Lehmann's bounds on two ¹Σ⁺ levels of BHeH⁶⁺ (line with spacings R and 2R, R = 1 bohr)

Two electrons move in the continuum around fixed nuclei: He, B and H lie on a line in that order, with spacings R and 2R, where R = 1. In atomic units Ĥ = h₁ + h₂ + 1/r₁₂, with h = −∇²/2 − 2/r_He − 5/r_B − 1/r_H. Energies omit the nuclear repulsion, 10/1 + 5/2 + 2/3 ≈ 13.167. The point group is C∞v, of whose rotations about the z axis only multiples of 45° are used to sort the states. In the sector ¹Σ⁺ (totally symmetric), the levels are E₀ ≤ E₁ ≤ …, with each multiplet counted once. Enclose the lowest few together.

Energy bounds are rounded outwards (lower ones and ρ down, upper ones up), and certified gaps are rounded up. The height above E₀ and its percentage come from the printed bounds.

The states of h below −2.58 are counted by the eigenvalues above 1 of its Birman–Schwinger kernel. Expanding that in 1518 Sturmians, with a bound on the rest, shows that eigenvalue number 15 is at most 0.943, so there are only 14: 6×σ + 3×π + δ. Gaussian orbitals |i⟩ approximate those, and 6×σ + 3×π + δ more, marked °, allow for correlation. Bounds on their residuals prove h ≥ Σ eᵢ|i⟩⟨i| − 2.58(1 − P), where P projects on all 28. These are the main ones used below, with their radius about the centre of charge, their mean inverse distance from each kind of centre (which shows where they sit) and their e:

orbital | √⟨r²⟩ | ⟨1/r_He⟩ | ⟨1/r_B⟩ | ⟨1/r_H⟩ | e
1σ | 0.348 | 1.02 | 4.99 | 0.50 | −15.017
2σ | 1.03 | 2.31 | 1.31 | 0.37 | −7.019
3σ | 1.17 | 0.62 | 1.31 | 0.68 | −4.997
4σ | 1.4 | 1.08 | 0.95 | 0.56 | −3.688
5σ | 2.0 | 0.75 | 0.74 | 0.75 | −3.271
6σ | 2.2 | 0.61 | 0.70 | 0.71 | −2.881
7σ° | 1.5 | 1.24 | 1.09 | 0.51 | −1.946

Without repulsion a configuration has its bare energy, the sum of its e. A state with an electron outside P is only known to lie above −15.017 − 2.58 = −17.597, a ceiling on every bound from these orbitals. Bazley's projection restores part of the repulsion: by Cauchy–Schwarz, 1/r₁₂ is at least the operator that is (Q r₁₂ Q)⁻¹ on a set Q of configurations and 0 elsewhere, so that replacement lowers every level.

Alone in Q, a configuration is lifted by 1/⟨r₁₂⟩, which is less than its true ⟨1/r₁₂⟩, while the others stay at their bare energies. The lowest few are:

sector | configuration | bare | ⟨r₁₂⟩ | bare + 1/⟨r₁₂⟩ | ⟨1/r₁₂⟩
¹Σ⁺ | (1σ)² | −15.017 − 15.017 = −30.034 | 0.4393 | −27.76 | 3.12
¹Σ⁺ | 1σ 2σ | −15.017 − 7.019 = −22.036 | 0.9852 | −21.02 | 1.32
¹Σ⁺ | 1σ 3σ | −15.017 − 4.997 = −20.014 | 1.117 | −19.12 | 1.26
¹Σ⁺ | 1σ 4σ | −15.017 − 3.688 = −18.705 | 1.373 | −17.98 | 0.942
¹Σ⁺ | 1σ 5σ | −15.017 − 3.271 = −18.288 | 1.863 | −17.75 | 0.759
¹Σ⁺ | 1σ 6σ | −15.017 − 2.881 = −17.898 | 2.099 | −17.42 | 0.668
¹Σ⁺ | 1σ 7σ° | −15.017 − 1.946 = −16.963 | 1.404 | −16.25 | 1.02

That projection supplies a ρ ≤ Eₙ. Take the lowest n Ritz functions ψ of K correlated Gaussians, with upper bounds λ and residuals r = (Ĥ − λ)ψ. If their matrix of (Ĥ − x)(Ĥ − ρ) has k negative eigenvalues, then at least k levels lie between x and ρ, so Eₙ₋ₖ > x. That is Lehmann's bound. Even with half its kinetic energy, h is certified to stay above −30. So with T the electrons' kinetic energy and any s > 0, Ĥ + c ≥ (T + s)/2 for c = 60 + s/2. Dividing the product by Ĥ + c gives a weighted bound, in which (ρ + c)μ takes the place of ‖r‖² when x is near λ, for a certified μ ≥ 2⟨r|(T + s)⁻¹|r⟩. For comparison, "one by one" estimates the gap from applying that to single functions from the top down, each taking as its ρ the better of the result for the level above and Bazley's bound on it.

¹Σ⁺ has 12·13/2 (σ⊗σ) + 6·7/2 (π⊗π) + 2·3/2 (δ⊗δ) = 102 configurations. With Q made from the lowest orbitals:

orbitals | size of Q | E₀ ≥ | E₁ ≥ | E₂ ≥
1 | 1 | −27.758 | −22.036 | −20.014
2 | 3 | −27.724 | −20.992 | −20.014
4 | 4 | −27.717 | −20.990 | −20.014
5 | 7 | −27.673 | −20.987 | −19.082
7 | 16 | −27.661 | −20.942 | −19.073
14 | 28 | −27.641 | −20.937 | −19.036
21 | 61 | −27.583 | −20.878 | −18.990
28 | 102 | −27.299 | −20.821 | −18.914

Take n = 2, ρ = −18.914, s = 20 and c = 70. In brackets is each Ritz value's gap to its weighted lower bound, with both rounded outwards:

K | λ₀ | λ₁ | seconds
8 | −26.942 (1.992) | −20.551 (7.848) | 0.4
16 | −27.049 (0.352) | −20.722 (2.766) | 0.7
32 | −27.070 (0.054) | −20.770 (0.432) | 2.0
64 | −27.0734 (0.0045) | −20.778 (0.047) | 5.2
128 | −27.07367 (0.00042) | −20.7787 (0.0039) | 13
256 | −27.073698 (0.000045) | −20.77878 (0.00035) | 43

At K = 256, the certified gaps compare with the estimates from the matrix's diagonal alone:

level | ‖r‖²/(ρ − λ) | unweighted gap | μ(ρ + c)/(ρ − λ) | weighted gap | one by one
E₀ | 3.58/8.159698 ≈ 0.44 | 0.45 | 7.15×10⁻⁶·51.086/8.159698 ≈ 4.5×10⁻⁵ | 0.000045 | 5.6×10⁻⁵
E₁ | 2.77/1.86478 ≈ 1.5 | 1.5 | 1.24×10⁻⁵·51.086/1.86478 ≈ 0.00034 | 0.00035 | 0.00034

level | leading configurations (uncertified) | best enclosure | height above E₀
E₀ | (1σ)² 98% | [−27.073743, −27.073698] | —
E₁ | 1σ 2σ 98% | [−20.77913, −20.77878] | [6.294568, 6.294963] (±0.0031%)